# Ruling out fractional charges with products of consecutive integers: H₇⁻ on a cubic lattice with spacing 0.95 Å

H₇⁻, on the sites (0,0,0), (0,0,1), (0,1,1), (1,0,0), (1,0,1), (1,1,0), (2,0,1) of a cubic lattice with spacing 0.95 Å. We keep all 8 electrons, in 7 atom-centred combinations of RHF/6-31G orbitals. They are 1 = s(H1), 2 = s(H2), 3 = s(H3), 4 = s(H4), 5 = s(H5), 6 = s(H6), 7 = s(H7). Only h_pp and the Coulomb integrals (pp|qq) are kept, with the mean field of the other repulsion integrals included in h.

H = Σ h_pq E_pq + ½ Σ (pq|rs) (E_pq E_rs − δ_qr E_ps), where E_pq = a†_p↑ a_q↑ + a†_p↓ a_q↓. It is defined by these rounded integrals, in units of 5 millihartree, with h_pq = h_qp and (pq|rs) = (qp|rs) = (rs|pq). Any others are zero.
h11 = −521, h22 = −538, h33 = −496, h44 = −562, h55 = −583, h66 = −506, h77 = −452
(11|11) = 158, (11|22) = 87, (11|33) = 66, (11|44) = 88, (11|55) = 67, (11|66) = 66, (11|77) = 45, (22|22) = 172, (22|33) = 84, (22|44) = 66, (22|55) = 93, (22|66) = 56, (22|77) = 50, (33|33) = 140, (33|44) = 56, (33|55) = 69, (33|66) = 70, (33|77) = 45, (44|44) = 171, (44|55) = 90, (44|66) = 84, (44|77) = 70, (55|55) = 181, (55|66) = 67, (55|77) = 90, (66|66) = 139, (66|77) = 57, (77|77) = 149

Proved bounds with decimals are rounded down, and the gaps between bounds come from the printed numbers. Means, estimates and other approximate numbers below are rounded one at a time, so a list of them can miss its exact total in the last digit, and one that shows as zero may just be small. The bounds and gains that are used to compare choices come from unrounded coefficients, so a proof with rounded ones can differ from them. Choices that are combined are tuned again together, so their gains do not simply add.

With no hopping, H depends only on the occupations n_p, which are 0, 1 or 2 and add up to 8:
H = Σ h_pp n_p + ½ Σ (pp|pp) n_p (n_p − 1) + Σ_{p<q} (pp|qq) n_p n_q.
Its lowest value E belongs to the best way of assigning whole electrons to the atoms' orbitals. Finding that is hard in general, and a lower bound that is to stay tight as a real molecule's bonds are pulled apart has to solve a problem of this type. The aim is to prove which assignment is best without listing them all.

## Letting the occupations be any real numbers

Eliminate n7 with the total, and complete the square in each of the others. The weights are all positive, and the constant that is left gives E ≥ −2182.02. All the squares vanish when every orbital has the same potential, as in electronegativity equalization, which happens at
n ≈ (1.14, 1.00, 1.34, 1.03, 0.95, 1.30, 1.24).

## A good assignment

Rounding these so as to keep their total gives the occupations 1121111, with the energy −2158. Now try moving one electron at a time.
From 1121111, the best moves change the energy by 22 for 3 → 1, 29 for 3 → 4, −1 for 3 → 6 and 20 for 3 → 7. Take 3 → 6.
From 1111121, the best moves change the energy by 23 for 6 → 1, 1 for 6 → 3, 30 for 6 → 4 and 21 for 6 → 7. None of them lowers it, so E ≤ −2159.

## Using that they are integers

Any sum q of occupations, with signs, is an integer, so (q − k)(q − k − 1) ≥ 0 for every integer k. Products of any two of the n_p and 2 − n_p are nonnegative too. We may subtract positive multiples of these from H, so long as its quadratic part stays positive, and complete the squares again. A product can help only if it is negative where the bound is now reached. And if the proof is to be exact, the product must be zero for the best assignment.

So in each round we use the unrounded occupations to evaluate (q − k)(q − k − 1) for every short sum q, with the k that makes it lowest, and every product of two of the n_p and 2 − n_p. Each table below has up to ten of the negative ones, picked to favour those that are short, strongly negative, and zero for our assignment. Rounding their tuned multiples can make the quadratic part negative, so we try five choices of safety margin and number of decimals, and keep the first whose bound rounds up to the highest integer.

## Round 1

With sums of up to four occupations, there are 560 products to choose from.

| product | its value there | gain, if it alone is added (computed) |
| --- | --- | --- |
| (n1 − 1)(n1 − 2) | −0.12 | 0.9 |
| (n3 − 1)(n3 − 2) | −0.23 | 5.1 |
| (n6 − 1)(n6 − 2) | −0.21 | 3.8 |
| (n7 − 1)(n7 − 2) | −0.18 | 3.1 |
| (n1 + n3 − 2)(n1 + n3 − 3) | −0.25 | 6.1 |
| (n1 + n6 − 2)(n1 + n6 − 3) | −0.25 | 4.9 |
| (n1 + n7 − 2)(n1 + n7 − 3) | −0.23 | 3.6 |
| (n3 + n4 − 2)(n3 + n4 − 3) | −0.23 | 2.9 |
| (n3 + n7 − 2)(n3 + n7 − 3) | −0.24 | 4.6 |
| (n6 + n7 − 2)(n6 + n7 − 3) | −0.25 | 6.1 |

Each of these is zero for 1111121.

Tuning all the multiples together, and leaving out those that add little, subtract
10(n3 − 1)(n3 − 2) + 23(n7 − 1)(n7 − 2) + 20(n1 + n3 − 2)(n1 + n3 − 3) + 22(n1 + n6 − 2)(n1 + n6 − 3) + 7(n6 + n7 − 2)(n6 + n7 − 3)
Completing the squares exactly then gives E ≥ −2164.62.

## Round 2

With the best multiples the quadratic part becomes flat in some directions, so the bound is now reached on a whole line or plane, and what matters is a product's mean over a distribution there. The distribution that the products so far can't rule out has means and variances of about
(1.14, 1.04, 1.28, 1.07, 1.05, 1.40, 1.01) and (0.04, 0.02, 0.20, 0.03, 0.00, 0.18, 0.01).

| product | its mean there | gain, if it alone is added (computed) |
| --- | --- | --- |
| (n1 − 1)(n1 − 2) | −0.09 | 0.1 |
| (n1 + n2 − 2)(n1 + n2 − 3) | −0.13 | 0.4 |
| (n1 + n4 − 2)(n1 + n4 − 3) | −0.15 | 0.8 |
| (n3 + n6 − 2)(n3 + n6 − 3) | −0.21 | 2.0 |
| (n4 + n6 − 2)(n4 + n6 − 3) | −0.17 | 1.2 |
| (n1 + n2 + n4 − 3)(n1 + n2 + n4 − 4) | −0.19 | 1.3 |
| (n1 − n3 − n6 + 2)(n1 − n3 − n6 + 1) | −0.24 | 2.0 |
| (n2 + n3 + n6 − 3)(n2 + n3 + n6 − 4) | −0.20 | 1.5 |
| (n3 + n6 + n7 − 3)(n3 + n6 + n7 − 4) | −0.21 | 1.9 |
| (n3 + n6 − n5 − 1)(n3 + n6 − n5 − 2) | −0.22 | 1.3 |

Each of these is zero for 1111121.

Tuning all the multiples together, and leaving out those that add little, subtract in all
25(n3 − 1)(n3 − 2) + 22(n7 − 1)(n7 − 2) + 10(n1 + n6 − 2)(n1 + n6 − 3) + 12(n6 + n7 − 2)(n6 + n7 − 3) + 7(n1 − 1)(n1 − 2) + 14(n3 + n6 − 2)(n3 + n6 − 3) + 20(n4 + n6 − 2)(n4 + n6 − 3) + 4(n1 + n2 + n4 − 3)(n1 + n2 + n4 − 4)
Completing the squares exactly then gives E ≥ −2159.29.

## Result

Every assignment has an integer energy, so the bound can be rounded up. That proves that E = −2159 exactly for this Hamiltonian, and that no assignment is better than 1111121. Letting the occupations be any real numbers made the first bound too low by about 115 millihartree.

# The same method for H₇⁻ on a cubic lattice with spacing 1.40 Å

H₇⁻, on the sites (0,0,0), (0,0,1), (0,1,1), (1,0,0), (1,0,1), (1,1,0), (2,0,1) of a cubic lattice with spacing 1.40 Å. We keep all 8 electrons, in 7 atom-centred combinations of RHF/6-31G orbitals. They are 1 = s(H1), 2 = s(H2), 3 = s(H3), 4 = s(H4), 5 = s(H5), 6 = s(H6), 7 = s(H7). Only h_pp and the Coulomb integrals (pp|qq) are kept, with the mean field of the other repulsion integrals included in h.

H = Σ h_pq E_pq + ½ Σ (pq|rs) (E_pq E_rs − δ_qr E_ps), where E_pq = a†_p↑ a_q↑ + a†_p↓ a_q↓. It is defined by these rounded integrals, in units of 5 millihartree, with h_pq = h_qp and (pq|rs) = (qp|rs) = (rs|pq). Any others are zero.
h11 = −421, h22 = −437, h33 = −399, h44 = −450, h55 = −462, h66 = −406, h77 = −365
(11|11) = 138, (11|22) = 68, (11|33) = 50, (11|44) = 69, (11|55) = 50, (11|66) = 50, (11|77) = 33, (22|22) = 146, (22|33) = 67, (22|44) = 50, (22|55) = 70, (22|66) = 42, (22|77) = 37, (33|33) = 129, (33|44) = 42, (33|55) = 51, (33|66) = 53, (33|77) = 33, (44|44) = 147, (44|55) = 68, (44|66) = 67, (44|77) = 51, (55|55) = 152, (55|66) = 50, (55|77) = 70, (66|66) = 128, (66|77) = 42, (77|77) = 133

With no hopping, H depends only on the occupations n_p, which are 0, 1 or 2 and add up to 8:
H = Σ h_pp n_p + ½ Σ (pp|pp) n_p (n_p − 1) + Σ_{p<q} (pp|qq) n_p n_q.
Its lowest value E belongs to the best way of assigning whole electrons to the atoms' orbitals.

## Letting the occupations be any real numbers

Eliminate n7 with the total, and complete the square in each of the others. The weights are all positive, and the constant that is left gives E ≥ −1830.03. All the squares vanish when every orbital has the same potential, as in electronegativity equalization, which happens at
n ≈ (1.15, 1.08, 1.26, 1.04, 0.98, 1.23, 1.26).

## A good assignment

Rounding these so as to keep their total gives the occupations 1111112, with the energy −1793. Now try moving one electron at a time.
From 1111112, the best moves change the energy by 3 for 7 → 1, 9 for 7 → 2, −8 for 7 → 3 and −8 for 7 → 6. Take 7 → 3.
From 1121111, the best moves change the energy by 11 for 3 → 1, 17 for 3 → 2, 0 for 3 → 6 and 8 for 3 → 7. None of them lowers it, so E ≤ −1801.

## Round 1

With sums of up to four occupations, there are 560 products to choose from.

| product | its value there | gain, if it alone is added (computed) |
| --- | --- | --- |
| (n1 − 1)(n1 − 2) | −0.13 | 1.0 |
| (n3 − 1)(n3 − 2) | −0.19 | 3.0 |
| (n6 − 1)(n6 − 2) | −0.18 | 2.4 |
| (n7 − 1)(n7 − 2) | −0.19 | 3.6 |
| (n1 + n3 − 2)(n1 + n3 − 3) | −0.24 | 4.4 |
| (n1 + n6 − 2)(n1 + n6 − 3) | −0.24 | 3.9 |
| (n1 + n7 − 2)(n1 + n7 − 3) | −0.24 | 4.4 |
| (n3 + n6 − 2)(n3 + n6 − 3) | −0.25 | 7.8 |
| (n3 + n7 − 2)(n3 + n7 − 3) | −0.25 | 6.4 |
| (n6 + n7 − 2)(n6 + n7 − 3) | −0.25 | 7.2 |

Each of these is zero for 1121111.

Tuning all the multiples together, and leaving out those that add little, subtract
23(n3 − 1)(n3 − 2) + 31(n7 − 1)(n7 − 2) + 20(n1 + n6 − 2)(n1 + n6 − 3) + 19(n3 + n6 − 2)(n3 + n6 − 3) + 10(n6 + n7 − 2)(n6 + n7 − 3)
Completing the squares exactly then gives E ≥ −1811.77.

## Round 2

With the best multiples the quadratic part becomes flat in some directions, so the bound is now reached on a whole line or plane, and what matters is a product's mean over a distribution there. The distribution that the products so far can't rule out has means and variances of about
(1.17, 1.30, 1.01, 1.28, 1.21, 1.04, 1.01) and (0.02, 0.01, 0.01, 0.02, 0.00, 0.07, 0.01).

| product | its mean there | gain, if it alone is added (computed) |
| --- | --- | --- |
| (n1 − 1)(n1 − 2) | −0.12 | 0.7 |
| (n2 − 1)(n2 − 2) | −0.20 | 2.2 |
| (n4 − 1)(n4 − 2) | −0.18 | 0.9 |
| (n5 − 1)(n5 − 2) | −0.16 | 1.7 |
| (n1 + n2 − 2)(n1 + n2 − 3) | −0.25 | 2.2 |
| (n1 + n4 − 2)(n1 + n4 − 3) | −0.25 | 3.4 |
| (n1 + n5 − 2)(n1 + n5 − 3) | −0.22 | 2.2 |
| (n2 + n5 − 2)(n2 + n5 − 3) | −0.24 | 2.2 |
| (n4 + n5 − 2)(n4 + n5 − 3) | −0.22 | 1.1 |
| (n4 + n6 − 2)(n4 + n6 − 3) | −0.20 | 2.7 |

Each of these is zero for 1121111.

Tuning all the multiples together, and leaving out those that add little, subtract in all
28.7(n3 − 1)(n3 − 2) + 32.9(n7 − 1)(n7 − 2) + 11(n1 + n6 − 2)(n1 + n6 − 3) + 14(n3 + n6 − 2)(n3 + n6 − 3) + 10.9(n6 + n7 − 2)(n6 + n7 − 3) + 7.8(n1 − 1)(n1 − 2) + 12.6(n1 + n4 − 2)(n1 + n4 − 3) + 14.4(n2 + n5 − 2)(n2 + n5 − 3) + 21.8(n4 + n6 − 2)(n4 + n6 − 3)
Completing the squares exactly then gives E ≥ −1801.82.

## Result

Every assignment has an integer energy, so the bound can be rounded up. That proves that E = −1801 exactly for this Hamiltonian, and that no assignment is better than 1121111. Letting the occupations be any real numbers made the first bound too low by about 145 millihartree.

# The same method for H₇⁻ on a cubic lattice with spacing 2.15 Å

H₇⁻, on the sites (0,0,0), (0,0,1), (0,1,1), (1,0,0), (1,0,1), (1,1,0), (2,0,1) of a cubic lattice with spacing 2.15 Å. We keep all 8 electrons, in 7 atom-centred combinations of RHF/6-31G orbitals. They are 1 = s(H1), 2 = s(H2), 3 = s(H3), 4 = s(H4), 5 = s(H5), 6 = s(H6), 7 = s(H7). Only h_pp and the Coulomb integrals (pp|qq) are kept, with the mean field of the other repulsion integrals included in h.

H = Σ h_pq E_pq + ½ Σ (pq|rs) (E_pq E_rs − δ_qr E_ps), where E_pq = a†_p↑ a_q↑ + a†_p↓ a_q↓. It is defined by these rounded integrals, in units of 5 millihartree, with h_pq = h_qp and (pq|rs) = (qp|rs) = (rs|pq). Any others are zero.
h11 = −324, h22 = −337, h33 = −305, h44 = −345, h55 = −351, h66 = −311, h77 = −283
(11|11) = 124, (11|22) = 49, (11|33) = 35, (11|44) = 49, (11|55) = 34, (11|66) = 35, (11|77) = 22, (22|22) = 127, (22|33) = 49, (22|44) = 35, (22|55) = 48, (22|66) = 29, (22|77) = 25, (33|33) = 121, (33|44) = 29, (33|55) = 35, (33|66) = 35, (33|77) = 22, (44|44) = 128, (44|55) = 48, (44|66) = 50, (44|77) = 35, (55|55) = 131, (55|66) = 35, (55|77) = 50, (66|66) = 121, (66|77) = 28, (77|77) = 122

With no hopping, H depends only on the occupations n_p, which are 0, 1 or 2 and add up to 8:
H = Σ h_pp n_p + ½ Σ (pp|pp) n_p (n_p − 1) + Σ_{p<q} (pp|qq) n_p n_q.
Its lowest value E belongs to the best way of assigning whole electrons to the atoms' orbitals.

## Letting the occupations be any real numbers

Eliminate n7 with the total, and complete the square in each of the others. The weights are all positive, and the constant that is left gives E ≥ −1493.29. All the squares vanish when every orbital has the same potential, as in electronegativity equalization, which happens at
n ≈ (1.15, 1.13, 1.19, 1.06, 1.05, 1.18, 1.24).

## A good assignment

Rounding these so as to keep their total gives the occupations 1111112, with the energy −1458. Now try moving one electron at a time.
From 1111112, the best moves change the energy by 3 for 7 → 1, 4 for 7 → 2, 0 for 7 → 3 and 1 for 7 → 6. None of them lowers it, so E ≤ −1458.

## Round 1

With sums of up to four occupations, there are 560 products to choose from.

| product | its value there | gain, if it alone is added (computed) |
| --- | --- | --- |
| (n1 − 1)(n1 − 2) | −0.13 | 1.1 |
| (n3 − 1)(n3 − 2) | −0.15 | 1.8 |
| (n6 − 1)(n6 − 2) | −0.14 | 1.5 |
| (n7 − 1)(n7 − 2) | −0.18 | 3.3 |
| (n1 + n3 − 2)(n1 + n3 − 3) | −0.23 | 3.4 |
| (n1 + n7 − 2)(n1 + n7 − 3) | −0.24 | 4.4 |
| (n2 + n7 − 2)(n2 + n7 − 3) | −0.23 | 3.7 |
| (n3 + n6 − 2)(n3 + n6 − 3) | −0.23 | 4.3 |
| (n3 + n7 − 2)(n3 + n7 − 3) | −0.25 | 5.6 |
| (n6 + n7 − 2)(n6 + n7 − 3) | −0.24 | 5.5 |

Each of these is zero for 1111112.

Tuning all the multiples together, and leaving out those that add little, subtract
15(n1 − 1)(n1 − 2) + 21(n3 − 1)(n3 − 2) + 27(n6 − 1)(n6 − 2) + 13(n1 + n7 − 2)(n1 + n7 − 3) + 21(n2 + n7 − 2)(n2 + n7 − 3) + 14(n3 + n7 − 2)(n3 + n7 − 3)
Completing the squares exactly then gives E ≥ −1475.83.

## Round 2

With the best multiples the quadratic part becomes flat in some directions, so the bound is now reached on a whole line or plane, and what matters is a product's mean over a distribution there. The distribution that the products so far can't rule out has means and variances of about
(1.00, 1.32, 1.00, 1.25, 1.18, 1.07, 1.17) and (0.00, 0.02, 0.00, 0.00, 0.04, 0.07, 0.13).

| product | its mean there | gain, if it alone is added (computed) |
| --- | --- | --- |
| (n2 − 1)(n2 − 2) | −0.20 | 2.3 |
| (n4 − 1)(n4 − 2) | −0.18 | 2.0 |
| (n5 − 1)(n5 − 2) | −0.11 | 0.4 |
| (n1 + n2 − 2)(n1 + n2 − 3) | −0.20 | 1.9 |
| (n1 + n4 − 2)(n1 + n4 − 3) | −0.19 | 2.4 |
| (n2 + n3 − 2)(n2 + n3 − 3) | −0.20 | 2.4 |
| (n2 + n4 − 2)(n2 + n4 − 3) | −0.24 | 2.7 |
| (n2 + n5 − 2)(n2 + n5 − 3) | −0.25 | 3.3 |
| (n2 + n6 − 2)(n2 + n6 − 3) | −0.22 | 1.3 |
| (n5 + n7 − 2)(n5 + n7 − 3) | −0.20 | 3.3 |

Each of these is zero for 1111112.

Tuning all the multiples together, and leaving out those that add little, subtract in all
3(n1 − 1)(n1 − 2) + 19(n3 − 1)(n3 − 2) + 29(n6 − 1)(n6 − 2) + 10(n1 + n7 − 2)(n1 + n7 − 3) + 14(n2 + n7 − 2)(n2 + n7 − 3) + 10(n3 + n7 − 2)(n3 + n7 − 3) + 12(n4 − 1)(n4 − 2) + 7(n5 − 1)(n5 − 2) + 16(n1 + n2 − 2)(n1 + n2 − 3) + 12(n1 + n4 − 2)(n1 + n4 − 3) + 15(n2 + n3 − 2)(n2 + n3 − 3) + 5(n2 + n5 − 2)(n2 + n5 − 3) + 23(n5 + n7 − 2)(n5 + n7 − 3)
Completing the squares exactly then gives E ≥ −1462.98.

## Round 3

With the best multiples the quadratic part becomes flat in some directions, so the bound is now reached on a whole line or plane, and what matters is a product's mean over a distribution there. The distribution that the products so far can't rule out has means and variances of about
(1.10, 1.03, 1.32, 1.07, 1.03, 1.04, 1.41) and (0.09, 0.03, 0.22, 0.06, 0.03, 0.04, 0.13).

| product | its mean there | gain, if it alone is added (computed) |
| --- | --- | --- |
| (n7 − 1)(n7 − 2) | −0.11 | 2.5 |
| (n1 + n3 − 2)(n1 + n3 − 3) | −0.20 | 1.1 |
| (n2 − n7 + 1)(n2 − n7) | −0.16 | 0.5 |
| (n4 + n7 − 2)(n4 + n7 − 3) | −0.24 | 2.0 |
| (n5 − n7 + 1)(n5 − n7) | −0.15 | 0.6 |
| (n6 + n7 − 2)(n6 + n7 − 3) | −0.20 | 0.8 |
| (n1 + n2 + n3 − 3)(n1 + n2 + n3 − 4) | −0.20 | 1.1 |
| (n1 + n3 + n5 − 3)(n1 + n3 + n5 − 4) | −0.24 | 1.5 |
| (n4 + n6 + n7 − 3)(n4 + n6 + n7 − 4) | −0.24 | 2.3 |
| (n4 + n7 − n5 − 1)(n4 + n7 − n5 − 2) | −0.23 | 0.6 |

Each of these is zero for 1111112.

Tuning all the multiples together, and leaving out those that add little, subtract in all
9.5(n1 − 1)(n1 − 2) + 18.9(n3 − 1)(n3 − 2) + 29.6(n6 − 1)(n6 − 2) + 8.4(n1 + n7 − 2)(n1 + n7 − 3) + 13(n2 + n7 − 2)(n2 + n7 − 3) + 9.5(n3 + n7 − 2)(n3 + n7 − 3) + 14(n4 − 1)(n4 − 2) + 3.4(n5 − 1)(n5 − 2) + 12.4(n1 + n2 − 2)(n1 + n2 − 3) + 9.7(n1 + n4 − 2)(n1 + n4 − 3) + 15.5(n2 + n3 − 2)(n2 + n3 − 3) + 10.3(n2 + n5 − 2)(n2 + n5 − 3) + 23.8(n5 + n7 − 2)(n5 + n7 − 3) + 8.4(n4 + n7 − 2)(n4 + n7 − 3) + 6.2(n1 + n3 + n5 − 3)(n1 + n3 + n5 − 4) + 4.7(n4 + n6 + n7 − 3)(n4 + n6 + n7 − 4)
Completing the squares exactly then gives E ≥ −1458.30.

## Result

Every assignment has an integer energy, so the bound can be rounded up. That proves that E = −1458 exactly for this Hamiltonian, and that no assignment is better than 1111112. Letting the occupations be any real numbers made the first bound too low by about 176 millihartree.